Certifying the spin gap of a seven-site cluster with nine bonds in the Hubbard model

The seven sites have one orbital each, and the nine bonds are 1–2–…–7, 1–6, 2–6 and 2–7. The Hamiltonian is H = −t Σ hᵢⱼ + U Σ nᵢ↑nᵢ↓, where hᵢⱼ = Σσ (c†ᵢσ cⱼσ + h.c.) hops along a bond. Here t = 1 and U = 3, so energies are in units of t.

For seven electrons in this finite lattice model, E(S) is the lowest energy with total spin S. Which spin lies lowest, and by how much?

Bounds are rounded outwards (lower ones down, upper ones up, after a tiny safety margin that can shift even round values). Gaps and percentages come from the rounded numbers.

The one-electron levels are −2.861, −1.254, −0.618, 0, 1.115, 1.618 and 2, so seven free electrons leave an open shell, with one in the orbital at 0. That level is spanned by |1⟩ − |7⟩. The odd ring on sites 1, 2 and 6 puts the graph outside Lieb's theorem.

S | multiplets | free electrons | E(S) ≤ (numerical eigenvector)
1/2 | 784 | −9.47 | −5.408
3/2 | 392 | −7.73 | −4.236
5/2 | 48 | −4.86 | −2.697
7/2 | 1 | 0.00 | 0.001

The trial states suggest Δ = E(3/2) − E(1/2) ≈ 1.172, but a positive lower bound on Δ needs a lower bound on E(3/2) above −5.408. We minimize ⟨H⟩ over moments for which ⟨A†B⟩ is a positive semidefinite matrix, and verify the dual solution in interval arithmetic. The sector enters as ⟨A†Z⟩ = 0 for Z = Σnᵢ − 7 and the total Sᶻ − S and S⁺, which annihilate a multiplet's top state. Moments are averaged over the four permutations of the sites that preserve H. Rung 0 draws A and B from 1, cᵢσ, nᵢ, nᵢ↑nᵢ↓, cᵢ↑cᵢ↓ and the spins Sᵢ, and each later rung adds a family, all together with adjoints, spin-rotated images and i ↔ j.

rung | added | moments | seconds | E(1/2) ≥ | E(3/2) ≥ | Δ ≥ | Δ ≤
0 | – | 133 and 133 | 0.1 | −9.238 | −7.457 | −2.049 | 5.002
1 | nᵢ↓cᵢ↑ on the 7 sites | 187 and 187 | 0.1 | −5.961 | −4.903 | 0.505 | 1.725
2 | Sᶻᵢcⱼ↑ + S⁻ᵢcⱼ↓ on the 9 bonds | 410 and 410 | 0.5 | −5.589 | −4.543 | 0.865 | 1.353
3 | Sᶻᵢcₖ↑ + S⁻ᵢcₖ↓ on the 10 pairs i, k two bonds apart | 815 and 815 | 1.3 | −5.485 | −4.480 | 0.928 | 1.249
4 | c†ᵢσ cⱼσ′ and cᵢσ cⱼσ′ on the 9 bonds | 1030 and 1030 | 2.7 | −5.481 | −4.452 | 0.956 | 1.245
5 | nᵢcⱼ↑ on the 9 bonds | 1406 and 1406 | 5.3 | −5.475 | −4.419 | 0.989 | 1.239
6 | c†ⱼ↓cᵢ↑cᵢ↓ on the 9 bonds | 1875 and 1875 | 9.1 | −5.451 | −4.371 | 1.037 | 1.215

Rung 1 is the first to prove Δ > 0, and the last bracket is 15% as wide as the expected gap. For the other spins, rung 1 without the condition on S⁺ gives E(S) ≥ −2.997 for all S ≥ 5/2. So the ground state is a doublet, and these bounds put every other spin at least 1.037 higher. Here the sectors are small enough for verified Cholesky factorizations of H − E. With the numerical eigenvectors they give −5.4085 ≤ E(1/2) ≤ −5.4084 and −4.2364 ≤ E(3/2) ≤ −4.2363, so 1.1720 ≤ Δ ≤ 1.1722. The differences of each rung's two lower bounds, 1.058, 1.046, 1.005, 1.029, 1.056 and 1.080 from rung 1 on, are only estimates. At rung 6, a rotation-invariant mixture with only ⟨S²⟩ ≥ 15/4 has 854 moments and gives E(3/2) ≥ −4.946, a loss of 0.575. Keeping Sᶻ = 3/2 but dropping the condition on S⁺ gives −4.375, a loss of 0.004.

Some uncertified moments at rung 6, beside the symmetry-averaged trial states', are:

moment | S = 1/2, optimum | S = 1/2, trial | S = 3/2, optimum | S = 3/2, trial
⟨Sᶻ₁⟩ | 0.284 | 0.288 | 0.369 | 0.411
⟨Sᶻ₂⟩ | −0.049 | −0.051 | 0.097 | 0.085
⟨Sᶻ₃⟩ | 0.030 | 0.030 | 0.205 | 0.217
⟨Sᶻ₄⟩ | −0.030 | −0.033 | 0.157 | 0.073
⟨h₁₂⟩ | 0.848 | 0.856 | 0.615 | 0.518
⟨h₂₃⟩ | 1.131 | 1.139 | 0.833 | 0.718
⟨h₂₆⟩ | 0.413 | 0.405 | 0.725 | 1.179
⟨h₃₄⟩ | 1.186 | 1.195 | 0.883 | 1.050
electrons per orbital at −1.254 | 1.859 | 1.868 | 1.612 | 1.825
electrons per orbital at −0.618 | 1.844 | 1.865 | 1.263 | 1.037
electrons per orbital at 0.000 | 1.008 | 1.000 | 1.003 | 1.000
electrons per orbital at 1.115 | 0.141 | 0.130 | 0.732 | 0.867
electrons per orbital at 1.618 | 0.136 | 0.128 | 0.311 | 0.124

For other values of U the first rungs give these lower bounds on Δ.

U | E(1/2) ≤ | E(3/2) ≤ | difference | rung 1 | rung 2 | rung 3 | rung 4 | rung 5 | rung 6
−8 | −28.378 | −21.731 | 6.647 | 5.698 | 5.995 | 6.150 | 6.225 | 6.308 | 6.470
−2 | −13.202 | −10.817 | 2.385 | 2.123 | 2.204 | 2.249 | 2.299 | 2.330 | 2.364
1 | −7.905 | −6.381 | 1.524 | 1.389 | 1.469 | 1.487 | 1.499 | 1.509 | 1.518
2 | −6.549 | −5.202 | 1.347 | 0.929 | 1.166 | 1.213 | 1.239 | 1.269 | 1.305
4 | −4.491 | −3.566 | 0.925 | 0.176 | 0.615 | 0.684 | 0.708 | 0.737 | 0.780
8 | −2.524 | −2.080 | 0.444 | −0.266 | 0.231 | 0.297 | 0.308 | 0.325 | 0.346
16 | −1.319 | −1.084 | 0.235 | −0.200 | 0.125 | 0.173 | 0.179 | 0.185 | 0.190